What an optimal T2′ certificate looks like

Example 1: diazomethane, in 6-31G

Diazomethane (CH₂N₂, SMILES C=[N+]=[N-], with its heavy atoms numbered from the left). Its nuclei are fixed at these points, in Å:
C 0 0 1.108
N2 0 0 −0.144
N3 0 0 −1.274
H4 0 −0.931 1.64
H5 0 0.931 1.64
We keep 16 electrons in 28 delocalized RHF/6-31G orbitals, and freeze 6 core electrons. They are named by their main parts. Filled in Hartree–Fock: 1 = σ(C–N2) + σ(N2–N3), 2 = σ(C–N2) − σ(N2–N3), 3 = σ(C–N2) − σ(C–H4) − σ(C–H5) − sp(N3), 4 = σ(C–H4) − σ(C–H5) − πy(N2–N3), 5 = πx(C–N2) + πx(N2–N3), 6 = sp(N3), 7 = σ(C–H4) − σ(C–H5) + πy(N2–N3), 8 = πx(C–N2) − πx(N2–N3). Empty: 9 = πy*(N2–N3), 10 = πx*(C–N2–N3), 11 = σ*(C–N2) + σ*(C–H4) + σ*(C–H5) − σ*(N2–N3), 12 = σ*(C–N2) − σ*(C–H4) − σ*(C–H5) − σ*(N2–N3), 13 = σ*(C–H4) − σ*(C–H5), 14 = σ*(C–N2) + σ*(N2–N3). Outer (empty, and beyond the valence shells): 15–18 = s, px, py, pz on C; 19–22 = s, px, py, pz on N2; 23–26 = s, px, py, pz on N3; 27 = s on H4; 28 = s on H5.

H is the Hamiltonian in these orbitals, defined by its integrals rounded to doubles, and E₀ is its lowest singlet energy, in this finite basis and not the continuum. Energies are in millihartree, measured from the Hartree–Fock energy, rounded to −147.76246 hartree. Hartree–Fock means the solution that our iterations reach, which need not be the lowest. Bounds are proved, rounding errors included, and other numbers are only computed. The bounds are rounded outwards, and the windows between them come from the printed numbers. A solve can stop short of its optimum, usually by under 0.1 millihartree, so two solves of the same program can differ slightly.

A lower bound L comes from a semidefinite program that writes H − L as a sum of squares, plus terms that vanish at this electron number and spin. The P, Q and G conditions supply the squares O†O in which O is a sum of terms a_p a_q (P), of terms a†_p a†_q (Q), or of terms a†_p a_q and a constant (G). The T2′ condition supplies (C + u)†(C + u) + (C + v)(C + v)†, whose three-body parts cancel. Here C is a sum of cubic terms a†_p a_q a_r, and u and v are sums of single annihilators. We use the doublet part of T2′, in which C has spin ½ and is a sum of terms E_pq a_r, where E_pq = a†_p↑ a_q↑ + a†_p↓ a_q↓. The dual program minimizes the energy over one- and two-electron density matrices that give the vanishing terms a zero mean and no allowed square a negative one. No real state need have these relaxed density matrices. A square's mean is a quadratic form in its coefficients, so each condition says that this form's matrix has no negative eigenvalue. To write it, we normal-order the terms with respect to Hartree–Fock, and count distinct products of spin-orbital operators as orthonormal.

An upper bound comes from a trial state, for which we try two or more choices of orbitals and starting point, suggested by a rough solve with T2′, and keep the most promising. Apart from the bound, we compute the state's second-order perturbation correction, from a random sample of its terms if there are too many to sum. After the rough solve, each solve starts near the trial state's density matrices or from an earlier solution, so a relaxed value that hardly affects the lower bound can stay too close to the trial state's.

A selected-CI trial state of about 1 million determinants in localized orbitals gives E₀ ≤ −339.4, and second-order perturbation theory would lower its energy by 3.3. P, Q and G give E₀ ≥ −447.2, so the window between the bounds is 107.8 wide. Adding T2′ gives E₀ ≥ −346.4, a window of 7.0.

Where the energy is. The pair energy of two occupied orbitals is the mean of the terms of H that move an electron from each into the empty orbitals.
pair (a selection) | in the trial state | relaxed, with P, Q and G | relaxed, with T2′ too
1,5 | −10.5 | −15.3 | −10.8
4,5 | −13.8 | −17.8 | −14.0
4,7 | −17.6 | −20.3 | −17.8
6,6 | −11.4 | −16.5 | −11.8
7,7 | −13.0 | −15.6 | −13.4
7,8 | −17.0 | −22.4 | −17.8
8,8 | −24.9 | −29.2 | −25.3

Where the slack is. The certificate isn't unique, since a conserved quantity such as N̂ times an annihilator can be moved between C and u and v. We move all of those out of C, which makes its coefficients traceless. A block's weight is the sum of its squared coefficients, its rank counts its orthogonal squares that weigh over 1 millihartree, and its slack is the mean of its squares in the trial state. The slacks add up to the window, apart from rounding. A spin multiplet of squares counts once in the rank, and in full in the weight. With T2′, the ranks can depend on how many squares our solver starts with, and need not be what the optimum requires. With P, Q and G alone:
block | rank | weight | slack
singlet P | 202 | 15000 | 9.98
triplet P | 150 | 27000 | 8.49
singlet Q | 23 | 2400 | 8.28
triplet Q | 8 | 980 | 3.56
singlet G | 171 | 34000 | 57.93
triplet G | 95 | 14000 | 19.40
With T2′:
block | rank | weight | slack
singlet P | 94 | 6600 | 0.09
triplet P | 67 | 4800 | 0.01
singlet Q | 3 | 210 | 0.06
triplet Q | 0 | under 1 | 0.00
singlet G | 18 | 2900 | 0.95
triplet G | 7 | 120 | 0.00
T2′ | 31 | 42000 | 5.73

Dressed annihilators. The Hartree–Fock state is annihilated by a_s if s is empty and by a†_s if s is filled. So call a_s the leading term of s, in u if s is empty and in v if it is filled. Let Z be the Gram matrix of the T2′ squares' coefficients, shared equally between the two spins, and let W be its block on the leading terms. Column s of Z W⁻¹ defines a square τ_s with the coefficient 1 on the leading term of s and 0 on the other leading terms. With no repulsion, W could be f − μ on the empty orbitals and μ − f on the filled ones, for the Fock matrix f and a Fermi level μ. The table compares them, for the valence orbitals and one outer orbital of each type. It then gives, in thousandths, the trial state's mean of the leading term's square alone (n_s or 1 − n_s, for one spin), its mean of τ_s, and the mean of τ_s at the relaxed density matrices of P, Q and G, where a negative value is a violation. We start the solver with each W_ss near |f_ss − μ|. We stop it once the bound has settled, so a W_ss that hardly affects the bound can still be well off its optimal value.
orbital (a selection) | f_ss | W_ss | leading term alone | τ_s | τ_s, relaxed
1 | −1490 | 1057 | 7.7 | 0.18 | −6.3
2 | −1154 | 762 | 10.6 | 0.27 | −9.1
3 | −762 | 445 | 14.6 | 0.42 | −11.6
4 | −709 | 393 | 21.7 | 0.49 | −11.0
5 | −674 | 340 | 22.3 | 0.57 | −12.2
6 | −643 | 276 | 15.2 | 0.60 | −10.0
7 | −529 | 249 | 34.8 | 0.83 | −14.5
8 | −326 | 56 | 48.4 | 2.05 | 6.1
9 | 187 | 57 | 41.6 | 1.89 | −1.3
10 | 245 | 152 | 57.8 | 1.27 | −33.3
11 | 548 | 421 | 12.0 | 0.29 | −5.1
12 | 674 | 500 | 12.0 | 0.31 | −6.5
13 | 757 | 581 | 10.3 | 0.20 | −3.6
14 | 1207 | 977 | 8.4 | 0.16 | −4.9
15 | 929 | 816 | 1.5 | 0.08 | −0.6
16 | 757 | 630 | 4.2 | 0.13 | −0.8
19 | 1325 | 1162 | 1.5 | 0.08 | −0.6
20 | 986 | 840 | 3.7 | 0.10 | −0.5
27 | 837 | 703 | 1.2 | 0.05 | 0.1

Off the diagonal:
orbitals (a selection) | f_st | W_st
13,27 (empty) | 294 | 238
12,19 (empty) | 266 | 232
11,28 (empty) | 249 | 207
22,23 (empty) | 244 | 231

Double excitations. If the state has the amplitude t on the excitation i↑ j↓ → a↑ b↓, then to first order τ_a needs the term −t E_bj a_i and τ_i the term t E_jb a_a, in order to vanish on it. First-order perturbation theory with the diagonal of f gives t = −(ai|bj)/Δ, where Δ = f_aa + f_bb − f_ii − f_jj. The trial state's counterpart is ⟨a†_a↑ a†_b↓ a_j↓ a_i↑⟩.
i,j → a,b (a selection) | (ai|bj) | Δ | first-order t | trial state | coefficient in τ_a | in τ_i
3,3 → 11,11 | 68 | 2620 | −0.026 | −0.033 | 0.027 | −0.028
3,3 → 12,12 | 65 | 2872 | −0.023 | −0.026 | 0.028 | −0.026
4,4 → 9,9 | 82 | 1792 | −0.046 | −0.052 | 0.049 | −0.053
4,5 → 9,10 | 71 | 1815 | −0.039 | −0.038 | 0.039 | −0.041
4,7 → 9,9 | −68 | 1612 | 0.042 | 0.051 | −0.048 | 0.051
5,5 → 10,10 | 118 | 1838 | −0.064 | −0.060 | 0.058 | −0.082
6,6 → 9,9 | 54 | 1660 | −0.033 | −0.044 | 0.046 | −0.069
6,6 → 23,23 | 77 | 3830 | −0.020 | −0.024 | 0.026 | −0.016
6,6 → 26,26 | 59 | 2962 | −0.020 | −0.023 | 0.024 | −0.015
7,3 → 13,11 | −56 | 2596 | 0.022 | 0.026 | −0.027 | 0.020
7,4 → 13,9 | −44 | 2182 | 0.020 | 0.025 | −0.024 | 0.022
7,5 → 9,10 | −60 | 1635 | 0.037 | 0.040 | −0.038 | 0.040
7,7 → 9,9 | 92 | 1432 | −0.064 | −0.081 | 0.091 | −0.085
7,7 → 11,11 | 42 | 2154 | −0.019 | −0.023 | 0.026 | −0.021
7,7 → 13,13 | 70 | 2572 | −0.027 | −0.031 | 0.034 | −0.021
7,8 → 9,10 | 58 | 1287 | −0.045 | −0.048 | 0.059 | −0.055
8,2 → 10,11 | 50 | 2273 | −0.022 | −0.024 | 0.026 | −0.030
8,8 → 10,10 | 131 | 1142 | −0.115 | −0.150 | 0.165 | −0.199
8,8 → 10,20 | −20 | 1883 | 0.011 | 0.027 | −0.022 | 0.036
8,8 → 16,16 | 54 | 2166 | −0.025 | −0.024 | 0.029 | −0.004

Other terms. These are the largest coefficients of E_pq a_r in some of the τ_s. Before each we give the integral (sr|pq), to which its product with a†_s contributes.

τ_3:
p,q,r | (sr|pq) | coefficient
27,27,3 | 341 | −0.08
28,28,3 | 341 | −0.08
11,13,7 | −81 | 0.07
28,13,28 | −28 | 0.07
27,13,27 | 28 | −0.07
28,28,11 | 33 | −0.07
27,27,11 | 33 | −0.07
28,28,7 | 81 | −0.07

τ_5:
p,q,r | (sr|pq) | coefficient
20,20,10 | −106 | 0.11
24,24,8 | −120 | 0.09
23,23,8 | −114 | 0.09
5,10,10 | 118 | −0.08
8,10,8 | 98 | −0.08
20,20,5 | 444 | −0.08
6,6,8 | −123 | 0.07
25,25,8 | −102 | 0.07

τ_9:
p,q,r | (sr|pq) | coefficient
6,6,9 | 527 | 0.19
9,7,25 | −52 | 0.17
6,9,6 | 54 | 0.14
9,9,9 | 562 | 0.14
25,9,9 | 109 | 0.14
7,4,9 | −133 | −0.14
23,23,25 | 76 | −0.14
25,25,9 | 459 | 0.14

τ_10:
p,q,r | (sr|pq) | coefficient
23,23,8 | −126 | −0.23
16,16,8 | 115 | 0.23
15,15,8 | 91 | 0.23
6,6,8 | −143 | −0.23
5,8,8 | 98 | 0.20
13,13,8 | 105 | 0.20
24,24,8 | −132 | −0.20
4,7,8 | 98 | 0.18

How the squares rebuild H. The term a†_s↑ a†_p↓ a_q↓ a_r↑ has the coefficient (sr|pq) in H. The T2′ squares supply it through products of a cubic term with a single operator from u or v, which can carry any of the four indices, and through products of two cubic terms. Up to rounding, the parts in each row add up to the integral.
integral (a selection) | value | single s | single r | single p | single q | two cubic terms | P | Q and G
(1,2|12,14) | 95 | 21 | 10 | 4 | 23 | 29 | 0 | 9
(4,7|4,7) | 139 | 27 | 6 | 27 | 6 | 53 | 1 | 19
(4,7|8,10) | 98 | 12 | 1 | 10 | 25 | 38 | 0 | 11
(5,8|5,8) | 100 | 29 | 2 | 29 | 2 | 19 | 0 | 18
(5,8|10,8) | 98 | 11 | 6 | 30 | 10 | 29 | 0 | 13
(5,8|12,14) | 87 | 24 | 3 | 1 | 16 | 32 | 0 | 10
(5,10|5,10) | 118 | 30 | 11 | 30 | 11 | 12 | 0 | 24
(5,10|20,10) | −73 | −17 | −3 | −22 | 3 | −13 | 0 | −22
(8,10|8,10) | 131 | 12 | 25 | 12 | 25 | 39 | 1 | 19
(8,10|12,14) | 96 | 7 | 19 | −1 | 24 | 34 | 0 | 13
(11,13|11,13) | 116 | 0 | 14 | 0 | 14 | 29 | 58 | 1
(12,14|12,14) | 121 | 1 | 29 | 1 | 29 | 41 | 9 | 11

Example 2: diazomethane with its C–H5 bond stretched to 1.40 Å, in 6-31G

The definitions and methods carry over from above, with every symbol now referring to this example.

Diazomethane (CH₂N₂, SMILES C=[N+]=[N-], with its heavy atoms numbered from the left), with its C–H5 bond stretched from 1.07 to 1.40 Å. Its nuclei are fixed at these points, in Å:
C −0.025 1.101 0
N2 −0.011 −0.152 0
N3 0.001 −1.282 0
H4 −0.962 1.622 0
H5 1.183 1.808 0
We keep 16 electrons in 28 localized RHF/6-31G orbitals, and freeze 6 core electrons. Filled in Hartree–Fock: 1 = σ(C–N2), 2 = πz(C–N2), 3 = σ(C–H4), 4 = σ(C–H5), 5 = σ(N2–N3), 6 = π(N2–N3), 7 = πz(N2–N3), 8 = sp(N3). Empty: 9 = σ*(C–N2), 10 = πz*(C–N2–N3), 11 = σ*(C–H4), 12 = σ*(C–H5), 13 = π*(N2–N3), 14 = σ*(N2–N3). Outer (empty, and beyond the valence shells): 15–18 = s, px, py, pz on C; 19–22 = s, px, py, pz on N2; 23–26 = s, px, py, pz on N3; 27 = s on H4; 28 = s on H5.

Energies are in millihartree, measured from the Hartree–Fock energy, rounded to −147.71610 hartree.

A selected-CI trial state of about 500,000 determinants in localized orbitals gives E₀ ≤ −347.7, and second-order perturbation theory would lower its energy by 5.1. P, Q and G give E₀ ≥ −462.1, so the window between the bounds is 114.4 wide. Adding T2′ gives E₀ ≥ −357.2, a window of 9.5.

Where the energy is.
pair (a selection) | in the trial state | relaxed, with P, Q and G | relaxed, with T2′ too
1,1: σ(C–N2), σ(C–N2) | −10.7 | −17.6 | −11.1
1,2: σ(C–N2), πz(C–N2) | −18.8 | −24.6 | −19.3
3,3: σ(C–H4), σ(C–H4) | −17.6 | −24.5 | −18.1
4,4: σ(C–H5), σ(C–H5) | −25.1 | −31.3 | −25.7
5,6: σ(N2–N3), π(N2–N3) | −20.2 | −25.6 | −20.8
5,7: σ(N2–N3), πz(N2–N3) | −15.3 | −19.4 | −15.8
6,6: π(N2–N3), π(N2–N3) | −23.2 | −26.1 | −23.6
6,7: π(N2–N3), πz(N2–N3) | −29.3 | −36.1 | −30.0
7,7: πz(N2–N3), πz(N2–N3) | −18.1 | −21.4 | −18.5
7,8: πz(N2–N3), sp(N3) | −12.6 | −16.6 | −13.1
8,8: sp(N3), sp(N3) | −13.8 | −20.3 | −14.3

Where the slack is. With P, Q and G alone:
block | rank | weight | slack
singlet P | 202 | 15000 | 10.59
triplet P | 149 | 26000 | 8.21
singlet Q | 25 | 2300 | 8.87
triplet Q | 8 | 990 | 3.71
singlet G | 171 | 33000 | 62.78
triplet G | 94 | 14000 | 20.17
With T2′:
block | rank | weight | slack
singlet P | 89 | 6400 | 0.13
triplet P | 63 | 4500 | 0.01
singlet Q | 3 | 230 | 0.09
triplet Q | 0 | under 1 | 0.00
singlet G | 18 | 2800 | 1.27
triplet G | 7 | 110 | 0.00
T2′ | 31 | 41000 | 7.86

Dressed annihilators.
orbital (a selection) | f_ss | W_ss | leading term alone | τ_s | τ_s, relaxed
1 σ(C–N2) | −1142 | 740 | 11.6 | 0.45 | −10.8
2 πz(C–N2) | −495 | 187 | 32.4 | 1.77 | −2.8
3 σ(C–H4) | −733 | 417 | 14.8 | 0.63 | −11.0
4 σ(C–H5) | −585 | 307 | 28.8 | 0.89 | −15.5
5 σ(N2–N3) | −1385 | 950 | 9.9 | 0.31 | −6.5
6 π(N2–N3) | −633 | 311 | 38.4 | 0.94 | −16.0
7 πz(N2–N3) | −509 | 187 | 38.8 | 1.68 | 2.0
8 sp(N3) | −715 | 320 | 13.1 | 0.70 | −10.9
9 σ*(C–N2) | 840 | 656 | 10.6 | 0.40 | −7.0
10 πz*(C–N2–N3) | 243 | 162 | 58.4 | 1.56 | −36.0
11 σ*(C–H4) | 640 | 502 | 10.1 | 0.33 | −3.0
12 σ*(C–H5) | 361 | 246 | 23.8 | 0.76 | −3.2
13 π*(N2–N3) | 214 | 86 | 42.0 | 2.38 | −1.8
14 σ*(N2–N3) | 1010 | 812 | 10.9 | 0.33 | −6.6
15 outer s(C) | 936 | 819 | 1.5 | 0.12 | −0.6
16 outer px(C) | 987 | 865 | 1.3 | 0.10 | −0.3
19 outer s(N2) | 1322 | 1168 | 1.5 | 0.12 | −0.6
20 outer px(N2) | 1060 | 902 | 2.8 | 0.14 | −0.8
27 outer s(H4) | 833 | 703 | 1.2 | 0.08 | 0.2

Off the diagonal:
orbitals (a selection) | f_st | W_st
5,8 (occupied) | −204 | 180
2,7 (occupied) | −174 | 143
1,5 (occupied) | −136 | 125
1,3 (occupied) | −116 | 102
11,27 (empty) | 406 | 331
12,28 (empty) | 270 | 203
9,14 (empty) | 266 | 238
9,17 (empty) | 260 | 207

Double excitations.
i,j → a,b (a selection) | (ai|bj) | Δ | first-order t | trial state | coefficient in τ_a | in τ_i
1,1 → 9,9: σ(C–N2), σ(C–N2) → σ*(C–N2), σ*(C–N2) | 156 | 3964 | −0.039 | −0.046 | 0.044 | −0.045
1,2 → 9,10: σ(C–N2), πz(C–N2) → σ*(C–N2), πz*(C–N2–N3) | 109 | 2720 | −0.040 | −0.041 | 0.043 | −0.046
2,2 → 10,10: πz(C–N2), πz(C–N2) → πz*(C–N2–N3), πz*(C–N2–N3) | 129 | 1476 | −0.087 | −0.110 | 0.118 | −0.157
2,2 → 18,18: πz(C–N2), πz(C–N2) → outer pz(C), outer pz(C) | 58 | 2492 | −0.023 | −0.023 | 0.028 | −0.008
2,7 → 10,10: πz(C–N2), πz(N2–N3) → πz*(C–N2–N3), πz*(C–N2–N3) | −7 | 1490 | 0.005 | 0.045 | −0.054 | 0.053
2,7 → 10,22: πz(C–N2), πz(N2–N3) → πz*(C–N2–N3), outer pz(N2) | 33 | 2233 | −0.015 | −0.023 | 0.021 | −0.023
3,3 → 11,11: σ(C–H4), σ(C–H4) → σ*(C–H4), σ*(C–H4) | 155 | 2746 | −0.056 | −0.076 | 0.068 | −0.058
3,3 → 27,27: σ(C–H4), σ(C–H4) → outer s(H4), outer s(H4) | 70 | 3132 | −0.022 | −0.024 | 0.020 | −0.019
4,4 → 12,12: σ(C–H5), σ(C–H5) → σ*(C–H5), σ*(C–H5) | 160 | 1892 | −0.085 | −0.129 | 0.112 | −0.102
5,5 → 14,14: σ(N2–N3), σ(N2–N3) → σ*(N2–N3), σ*(N2–N3) | 177 | 4790 | −0.037 | −0.042 | 0.039 | −0.042
6,5 → 13,14: π(N2–N3), σ(N2–N3) → π*(N2–N3), σ*(N2–N3) | 130 | 3242 | −0.040 | −0.040 | 0.043 | −0.043
6,6 → 13,13: π(N2–N3), π(N2–N3) → π*(N2–N3), π*(N2–N3) | 162 | 1694 | −0.096 | −0.118 | 0.118 | −0.119
7,5 → 10,14: πz(N2–N3), σ(N2–N3) → πz*(C–N2–N3), σ*(N2–N3) | −105 | 3147 | 0.033 | 0.033 | −0.034 | 0.038
7,6 → 10,13: πz(N2–N3), π(N2–N3) → πz*(C–N2–N3), π*(N2–N3) | −106 | 1599 | 0.066 | 0.069 | −0.074 | 0.079
7,7 → 10,10: πz(N2–N3), πz(N2–N3) → πz*(C–N2–N3), πz*(C–N2–N3) | 120 | 1504 | −0.080 | −0.100 | 0.108 | −0.125
7,7 → 26,26: πz(N2–N3), πz(N2–N3) → outer pz(N3), outer pz(N3) | 88 | 2908 | −0.030 | −0.028 | 0.035 | −0.005
8,8 → 13,13: sp(N3), sp(N3) → π*(N2–N3), π*(N2–N3) | 81 | 1858 | −0.044 | −0.056 | 0.058 | −0.090
8,8 → 23,23: sp(N3), sp(N3) → outer s(N3), outer s(N3) | 97 | 3972 | −0.024 | −0.029 | 0.030 | −0.019
8,8 → 25,25: sp(N3), sp(N3) → outer py(N3), outer py(N3) | 56 | 3106 | −0.018 | −0.022 | 0.023 | −0.014

Other terms.

τ_2, led by πz(C–N2):
p,q,r | (sr|pq) | coefficient
18,18,10: outer pz(C), outer pz(C), πz*(C–N2–N3) | 89 | −0.22
3,3,10: σ(C–H4), σ(C–H4), πz*(C–N2–N3) | 97 | −0.21
11,11,10: σ*(C–H4), σ*(C–H4), πz*(C–N2–N3) | 90 | −0.20
12,12,10: σ*(C–H5), σ*(C–H5), πz*(C–N2–N3) | 79 | −0.20
4,4,10: σ(C–H5), σ(C–H5), πz*(C–N2–N3) | 79 | −0.19
18,18,2: outer pz(C), outer pz(C), πz(C–N2) | 405 | −0.18
5,5,10: σ(N2–N3), σ(N2–N3), πz*(C–N2–N3) | −159 | 0.18
14,14,10: σ*(N2–N3), σ*(N2–N3), πz*(C–N2–N3) | −150 | 0.17

τ_7, led by πz(N2–N3):
p,q,r | (sr|pq) | coefficient
8,8,10: sp(N3), sp(N3), πz*(C–N2–N3) | 170 | −0.28
23,26,8: outer s(N3), outer pz(N3), sp(N3) | 66 | −0.23
23,23,10: outer s(N3), outer s(N3), πz*(C–N2–N3) | 116 | −0.21
8,7,8: sp(N3), πz(N2–N3), sp(N3) | 77 | −0.21
26,26,10: outer pz(N3), outer pz(N3), πz*(C–N2–N3) | 123 | −0.20
25,25,10: outer py(N3), outer py(N3), πz*(C–N2–N3) | 96 | −0.17
26,26,7: outer pz(N3), outer pz(N3), πz(N2–N3) | 488 | −0.17
18,18,10: outer pz(C), outer pz(C), πz*(C–N2–N3) | −74 | 0.17

τ_13, led by π*(N2–N3):
p,q,r | (sr|pq) | coefficient
8,8,13: sp(N3), sp(N3), π*(N2–N3) | 566 | 0.26
28,28,4: outer s(H5), outer s(H5), σ(C–H5) | −41 | −0.23
8,13,8: sp(N3), π*(N2–N3), sp(N3) | 81 | 0.21
13,6,24: π*(N2–N3), π(N2–N3), outer px(N3) | −62 | 0.19
28,12,12: outer s(H5), σ*(C–H5), σ*(C–H5) | 9 | 0.17
8,8,6: sp(N3), sp(N3), π(N2–N3) | −154 | −0.17
10,7,24: πz*(C–N2–N3), πz(N2–N3), outer px(N3) | 52 | −0.17
23,24,8: outer s(N3), outer px(N3), sp(N3) | −67 | −0.16

How the squares rebuild H.
integral (a selection) | value | single s | single r | single p | single q | two cubic terms | P | Q and G
(2,7|2,10) | −63 | −15 | 1 | −16 | −16 | −8 | 0 | −9
(3,27|11,27) | −71 | −13 | −19 | 1 | −21 | 0 | −19 | −1
(4,28|12,28) | −74 | −9 | −21 | 0 | −20 | −3 | −21 | −1
(5,6|5,6) | 78 | 21 | 8 | 21 | 8 | 6 | 0 | 13
(5,14|5,14) | 177 | 38 | 34 | 38 | 34 | 0 | 1 | 33
(6,13|6,13) | 162 | 38 | 11 | 38 | 11 | 27 | 1 | 34
(7,8|7,8) | 77 | 5 | 22 | 5 | 22 | 0 | 0 | 22
(7,8|23,26) | 66 | 19 | 22 | 16 | 1 | 7 | 0 | 1
(12,28|12,28) | 90 | −1 | −10 | −1 | −10 | −4 | 117 | 0
(13,24|13,24) | 85 | 0 | 32 | 0 | 32 | 1 | 10 | 9